Ground-state bootstrap of a Kerr oscillator and one linear mode with one-photon driving

Bosonic modes a and b have, with no cut-off on the number of quanta,
  H = a†²a² − 4a†a − (a† + a) + 2b†b + 0.25(a†b + b†a).
Bound its lowest eigenvalue E₀ on both sides.

Bounds, including derived ones, are rounded outwards (lower ones down, upper ones up). Widths and growth factors come from the printed numbers.

Means are taken in a ground state, averaged over complex conjugation, so they are real. The equations of motion are
  [a, H] = 2a†a² − 4a + 0.25b − 1
  [b, H] = 0.25a + 2b
Stationarity, ⟨[O, H]⟩ = 0, gives
  O = a: 2⟨a†a²⟩ − 4⟨a⟩ + 0.25⟨b⟩ − 1 = 0
  O = b: 0.25⟨a⟩ + 2⟨b⟩ = 0
  O = a²: 4⟨a†a³⟩ − 6⟨a²⟩ + 0.5⟨ab⟩ − 2⟨a⟩ = 0
  O = a†b: −2⟨a†b†a²⟩ + 0.25⟨a†a⟩ + 6⟨b†a⟩ − 0.25⟨b†b⟩ + ⟨b⟩ = 0
  O = ab: 2⟨a†a²b⟩ + 0.25⟨a²⟩ − 2⟨ab⟩ + 0.25⟨b²⟩ − ⟨b⟩ = 0
No operator lowers the ground energy, so ⟨O†[H, O]⟩ ≥ 0:
  O = a: −2⟨a†²a²⟩ + 4⟨a†a⟩ − 0.25⟨b†a⟩ + ⟨a⟩ ≥ 0
  O = a†: 2⟨a†²a²⟩ + 0.25⟨b†a⟩ − ⟨a⟩ − 4 ≥ 0
  O = b: −0.25⟨b†a⟩ − 2⟨b†b⟩ ≥ 0
  O = b†: 0.25⟨b†a⟩ + 2⟨b†b⟩ + 2 ≥ 0
  O = a†a: −0.25⟨b†a⟩ + ⟨a⟩ ≥ 0
  O = a†b: 2⟨a†²b†a²b⟩ − 0.25⟨a†b†a²⟩ − 2⟨a†b†ab⟩ + 0.25⟨b†²ab⟩ − ⟨b†ab⟩ − 0.25⟨b†a⟩ − 6⟨b†b⟩ ≥ 0

For a short certificate, H equals −8.72 + v†Gv, where the positive pivots of G's Gaussian elimination show that it is a sum of squares:
  v = (b, a†a, b†, a, a†, 1), G = [1.991331, 0.0688, 0, 0.2307, 0.0291, −0.205; 0.0688, 1, −0.0688, 0.3357, −0.3357, −2.745; 0, −0.0688, 0.008669, −0.0291, 0.0193, 0.205; 0.2307, 0.3357, −0.0291, 0.3076, 0, −1.331; 0.0291, −0.3357, 0.0193, 0, 0.1824, 0.6667; −0.205, −2.745, 0.205, −1.331, 0.6667, 8.528931], pivots ≈ 2.0, 1.0, 0.0039, 0.16, 0.0019, 0.032
So E₀ ≥ −8.72.

By themselves, squares O†O with O above weight 2 add nothing, since their leading terms can't cancel. They count in the rows that impose both ⟨O†O⟩ ≥ 0 and ⟨O†[H, O]⟩ ≥ 0. The weights are 1 for a and 2 for b. The table has the least and greatest ⟨H⟩ that the constraints allow, for all O up to a weight, from exactly checked semidefinite duals. The width between them is relative to 1.56, the best upper bound's gain over the best coherent state, whose energy is about −7.017.

constraints | free moments | lower | upper | width | seconds
squares only | 16 | −8.590 | none | — | 0.01
both, weight 2 | 14 | −8.590 | −5.51 | 2.0 | 0.02
both, weight 3 | 33 | −8.57450 | −8.540 | 0.022 | 0.09
both, weight 4 | 60 | −8.57357007 | −8.5735686 | 9.4×10⁻⁷ | 0.5

A trial state with 30 oscillator states a mode gives E₀ ≤ −8.57357005. With constraints left out at weight 3, each bound's distance from the opposite end of the best interval, [−8.57357007, −8.57357005], grows by the factor in brackets:

restriction | lower | upper
O above weight 2 only annihilates | −8.5812 (×8.2) | −5.90 (×80)
O above weight 2 has at most one creation operator | −8.5770 (×3.7) | −7.43 (×34)
no O above weight 2 mixes modes | −8.5758 (×2.4) | −8.520 (×1.6)
⟨O†[H, O]⟩ ≥ 0 only to weight 2, stationarity kept | −8.5772 (×3.9) | −6.71 (×56)
⟨O†O⟩ only to weight 2 | −8.5783 (×5.1) | −8.509 (×1.9)

With ⟨H⟩ at most the trial state's energy, the constraints bound other means, beside uncertified values.

mean of | certified at weight 3 | an optimum with squares only
a†a | [2.7401, 2.7439] | 2.74
b†b | [0.03473, 0.03494] | 0.037
a†²a² | [5.366, 5.383] | 5.35
a† + a | [2.8983, 2.9043] | 2.89
a†² + a² | [2.8498, 2.8556] | 2.77
a†b + b†a | [−0.5967, −0.5944] | −0.62
a†b† + ab | [−0.4459, −0.4444] | −0.46
a†b†ab | [0.082, 0.125] | not fixed

The best coherent state, rounded to a = 1.5 and b = −0.2, gives E₀ ≤ −7.007. On the Fock states |1, 0⟩, |2, 0⟩, |2, 1⟩, |3, 0⟩, |4, 0⟩,
  H = [−4, −√2, 0, 0, 0; −√2, −6, 0, −√3, 0; 0, 0, −4, 0.25√3, 0; 0, −√3, 0.25√3, −6, −2; 0, 0, 0, −2, −4],
and the vector (0.28, 0.87, −0.1, 1, 0.45) gives E₀ ≤ −8.44. The ratio ⟨a†²a²⟩/⟨a†a⟩² is in [0.7127, 0.7170], so the number distribution is narrower than Poisson's. The variance of a + a† is in [0.895, 0.944], below the vacuum's 1.